Barta's bound for the XXZ model on a 13-site fragment of the body-centred cubic lattice

For 13 spins 1/2, H = Σ (SᵢˣSⱼˣ + SᵢʸSⱼʸ + 0.5 SᵢᶻSⱼᶻ) over 20 bonds: 1–2, 1–3, 1–4, 2–5, 2–6, 2–7, 3–6, 4–6, 4–7, 5–8, 5–9, 6–8, 6–9, 6–10, 7–9, 7–10, 7–11, 10–12, 10–13, 11–13. Bound the lowest energy E with total Sᶻ = 1/2, and the step from E to the lowest energy with Sᶻ = 3/2.

Bounds are rounded outwards (lower ones down, upper ones up) unless marked “about”, and the stars' minima are rounded down. Errors and the step's range come from the printed bounds.

Rotating the sublattice {1,5,6,7,12,13} by π about z (Marshall) makes every exchange element −1/2, so E ≥ min Hψ/ψ for any ψ > 0 on the 1716 configurations with 6 spins down. If a counts antiparallel bonds, ψ = 1 has Hψ/ψ = 2.5 − 0.75a. As a is at most 20 and averages 20×2×6×7/(13×12) = 140/13, −12.5 ≤ E ≤ −5.576.

Take ψ = tᵃ with t = 1.19. Exchanging an antiparallel bond's spins adds −½t^(the change in a) to the diagonal energy. The worst configuration at each a:
a | configurations | down spins of the worst | Hψ/ψ
20 | 1 | {1,5,6,7,12,13} | −2.5 − ½(t⁻² + 3t⁻³ + 3t⁻⁴ + 3t⁻⁵ + 4t⁻⁶ + 4t⁻⁷ + 2t⁻⁸) ≥ −6.665
18 | 4 | {1,5,6,7,11,12} | −2 − ½(t² + t⁻¹ + 3t⁻³ + 4t⁻⁴ + 3t⁻⁵ + 3t⁻⁶ + 2t⁻⁷ + t⁻⁸) ≥ −6.593
17 | 9 | {1,5,6,7,10,11} | −1.75 − ½(t + 2 + 2t⁻² + 3t⁻³ + 4t⁻⁴ + 4t⁻⁵ + t⁻⁶) ≥ −6.953
16 | 14 | {2,3,4,5,10,11} | −1.5 − ½(t² + t + 3t⁻² + 6t⁻³ + 4t⁻⁴ + t⁻⁵) ≥ −6.850
15 | 37 | {1,4,5,6,10,11} | −1.25 − ½(t² + 6t⁻¹ + 6t⁻² + 2t⁻³) ≥ −7.191
14 | 71 | {3,4,5,6,10,11} | −1 − ½(t² + 2t + 3 + 4t⁻¹ + 3t⁻² + t⁻³) ≥ −7.435
13 | 160 | {2,3,5,6,10,11} | −0.75 − ½(t³ + 4t + 2 + 4t⁻¹ + 2t⁻²) ≥ −7.360
12 | 262 | {3,4,5,6,10,13} | −0.5 − ½(t³ + 3t² + 3t + 2 + t⁻¹ + t⁻² + t⁻³) ≥ −7.322
11 | 352 | {1,2,5,7,10,13} | −0.25 − ½(t⁶ + t⁴ + 3t + 5 + t⁻¹) ≥ −7.378
10 | 359 | {2,4,6,7,8,10} | −½(t⁴ + 2t³ + 3t² + 4t) ≥ −7.192
9 | 265 | {3,4,6,8,10,13} | 0.25 − ½(t⁶ + t⁵ + 2t³ + 2t² + 2t + 1) ≥ −7.155
8 | 129 | {1,2,4,5,7,11} | 0.5 − ½(t⁶ + 2t⁵ + t³ + 2t² + t + 1) ≥ −6.660
7 | 43 | {3,6,8,10,12,13} | 0.75 − ½(t⁷ + t⁴ + 4t³ + t²) ≥ −6.021
6 | 8 | {1,2,3,4,6,8} | 1 − ½(t⁶ + t⁵ + t⁴ + t³ + 2t) ≥ −4.649
5 | 2 | {4,7,10,11,12,13} | 1.25 − ½(t⁶ + t⁵ + t⁴ + t³ + t²) ≥ −3.917
So E ≥ −7.435. Raising t worsens the row a = 11, and lowering it a = 14. Numerically, those values of a hold 15% and 13% of the true state's weight.

For comparison, a star of d bonds with Sᶻ = m has its lowest level at −Δ/4 − ½√((d+1)²/4 + (Δ² − 1)m²) if |m| ≤ (d − 1)/2, where Δ = 0.5 is the zz coupling. Its polarized states, at Δd/4, lie higher. H is the sum of the stars of 1, 2, 3, 5 and 6 bonds around {1,5,6,7,12,13}, with the minima −0.125 − 2/4, −0.125 − ½√(1.5² − 0.75×0.5²), −0.125 − 4/4, −0.125 − 6/4 and −0.125 − ½√(3.5² − 0.75×0.5²), so E ≥ −0.625 − 0.844 − 2×1.125 − 1.625 − 1.862 = −7.206.

The eigenvector certifies −6.39559 ≤ E ≤ −6.39558. Barta's and Rayleigh's bounds, each optimized, with parameters counted after symmetry and errors relative to that upper end:
  tᵃ (1 parameter): −7.428 (16%) and −6.192 (3.2%)
  a factor per bond and site (23 parameters, 0.1 s): −6.849 (7.1%) and −6.335 (0.95%)
  + pairs at distance 2 (44 parameters, 0.5 s): −6.639 (3.8%) and −6.379 (0.26%)
  + all pairs (50 parameters, 0.6 s): −6.609 (3.3%) and −6.3864 (0.14%)
Rayleigh's best t is about 1.208, and at its unrounded value Barta's bound is about −7.6.

With 5 spins down, such functions give [−6.264, −6.025]. So by them alone the step lies between −6.264 + 6.3864 = 0.1224 and −6.025 + 6.609 = 0.584. That sector's eigenvector certifies [−6.03807, −6.03806], and the two eigenvectors narrow the difference to [0.35751, 0.35753].